Magnetization steps of spins 1 on a polyhedron of 8 triangles and 12 quadrilaterals

All 18 sites have spin s = 1. H = Σ J Sᵢ·Sⱼ over 36 bonds:
J = 1 on the path 1–2–…–18, 1–6, 1–10, 2–15, 3–6, 3–16, 3–18, 4–13, 5–12, 6–8, 7–9, 7–10, 8–12, 9–12, 10–15, 11–14, 13–17, 13–18, 15–17, 16–18
Bound the lowest energy E(S) of each total spin. With M the total Sᶻ, which M are provably the ground state's in H − hM?

Bounds on E(S) are rounded outwards (lower ones down, upper ones up), and the largest ε is rounded up. Gaps come from the printed bounds.

The polarized state has E(18) = 36×1 = 36. A magnon Σ uᵢS⁻ᵢ lowers this by ε if εuᵢ = Σⱼ J sⱼ(uᵢ − uⱼ). Here Σⱼ J sⱼ is 3 on {1,2,4,5,11,14}, 5 on {3,6,10,12,13,15} and 4 on {7,8,9,16,17,18}, which leads to ε(ε − 2)(ε − 6)(ε³ − 12ε² + 36ε − 24)(ε³ − 11ε² + 36ε − 33)²(ε³ − 15ε² + 72ε − 111)² = 0. The largest ε is the top root of ε³ − 12ε² + 36ε − 24, just under 7.7588. With each spin split into 2s spins 1/2, magnons are bosons whose hard cores and SᶻSᶻ repulsion (J > 0) only raise the energy, so E(18 − k) ≥ 36 − 7.7588k, and ε is the saturation field.

For S = 9, split H − 4M into solvable pieces and their symmetry images, whose minima add up to a lower bound. S(A) sums the spins on the sites A, and a ⊗ b → c gives the sizes of two spins and of their sum. M′ is a piece's own M:
  0.5 S₁·S₂ − M′ is least at 1 ⊗ 1 → 1: 0.5×(−1) − 1×1 = −1.5; likewise S₄·S₅ and S₁₁·S₁₄
  0.5 S₃·S(2,4) − M′ is least at 1 ⊗ 2 → 1: 0.5×(−3) − 1×1 = −2.5; likewise S₆·S(1,5), S₁₀·S(1,11), S₁₂·S(5,11), S₁₃·S(4,14) and S₁₅·S(2,14)
  0.25 S₃·S(2,4,6) is least at 1 ⊗ 3 → 2: 0.25×(−4) = −1 [6 images]
  0.5 S(3,16,18)² − 2M′ is least at spin 1: 0.5×2 − 2×1 = −1; likewise S(6,7,8)², S(7,9,10)², S(8,9,12)², S(13,17,18)² and S(15,16,17)²
  0.25 S(1,3)·S(2,6) − 0.5M′ is least at 2 ⊗ 2 → 1: 0.25×(−5) − 0.5×1 = −1.75 [6 images]
Bonds in several pieces get their full J: 0.5 + 2×0.25 = 1 on 1–2, 1–6; 4×0.25 = 1 on 3–6 (and bonds equivalent by symmetry). The pieces' fields total 3×1 + 2×0.5 = 4 on 1, 2, 4, 5, 11, 14; 2 + 1 + 2×0.5 = 4 on 3, 6, 10, 12, 13, 15; 2×2 = 4 on 7, 8, 9, 16, 17, 18. Subtract the squares' s(s+1) terms, 18. The sum is −3×1.5 − 6×2.5 − 6×1 − 6×1 − 6×1.75 − 18 = −60, so at M = S, E(S) ≥ −60 + 4S.

A moment bound minimizes ⟨H⟩ requiring only ⟨O†O⟩ ≥ 0 for spin polynomials O of a given degree, and that S² acts as S(S+1) in the moments used. From degree 2 it also uses two facts about a sector's lowest state: ⟨[H, Sᵢ·Sⱼ×Sₖ]⟩ = 0, and ⟨[O, [H, O]]⟩ ≥ 0 for O = Σ c Sᵢ·Sⱼ. At S = 9 the sizes are 21 (<0.1 s) and 1116 (5 s) moments. Certified bounds on E(S), with the pieces retuned for each S:
S | multiplets | magnons ≥ | pieces ≥ | degree 1 ≥ | degree 2 ≥ | trial ≤
17 | 17 | 28.241 | 28.000 | 0.790 | 27.940 | 28.242
16 | 153 | 20.482 | 20.000 | −5.814 | 20.382 | 20.841
15 | 951 | 12.723 | 12.000 | −11.882 | 13.321 | 13.881
14 | 4539 | 4.964 | 4.384 | −17.409 | 6.770 | 7.424
13 | 17,595 | −2.794 | −2.770 | −22.395 | 0.740 | 1.457
12 | 57,324 | −10.553 | −9.000 | −26.844 | −4.755 | −3.996
11 | 160,548 | −18.312 | −15.000 | −30.776 | −9.701 | −8.910
10 | 392,598 | −26.071 | −20.000 | −34.311 | −14.085 | −13.274
9 | 847,382 | −33.830 | −24.000 | −37.486 | −17.902 | −17.076
8 | 1,626,322 | −41.588 | −28.000 | −40.312 | −21.177 | −20.311
7 | 2,787,966 | −49.347 | −32.000 | −42.800 | −23.986 | −22.991
6 | 4,276,350 | −57.106 | −36.000 | −44.959 | −26.391 | −25.258
5 | 5,860,206 | −64.865 | −38.000 | −46.796 | −28.423 | −27.299
4 | 7,131,024 | −72.624 | −40.000 | −48.318 | −30.098 | −29.100
3 | 7,596,144 | −80.382 | −42.000 | −49.529 | −31.422 | −30.469
2 | 6,857,307 | −88.141 | −42.000 | −50.434 | −32.400 | −31.444
1 | 4,805,595 | −95.900 | −42.000 | −51.036 | −33.035 | −32.064
0 | 1,730,787 | −103.659 | −42.000 | −51.336 | −33.334 | −32.329

Relative to the spectrum's width, about 36 + 32.329 = 68.329, the worst gaps to the trial energies are 104% for magnons (at S = 0), 17% for pieces (at S = 3), 40% for degree 1 (at S = 17) and 1.7% for degree 2 (at S = 6).

M = S is lowest wherever its trial energy − hS is below the lower bound − hS′ of every other spin S′. That proves no step below saturation.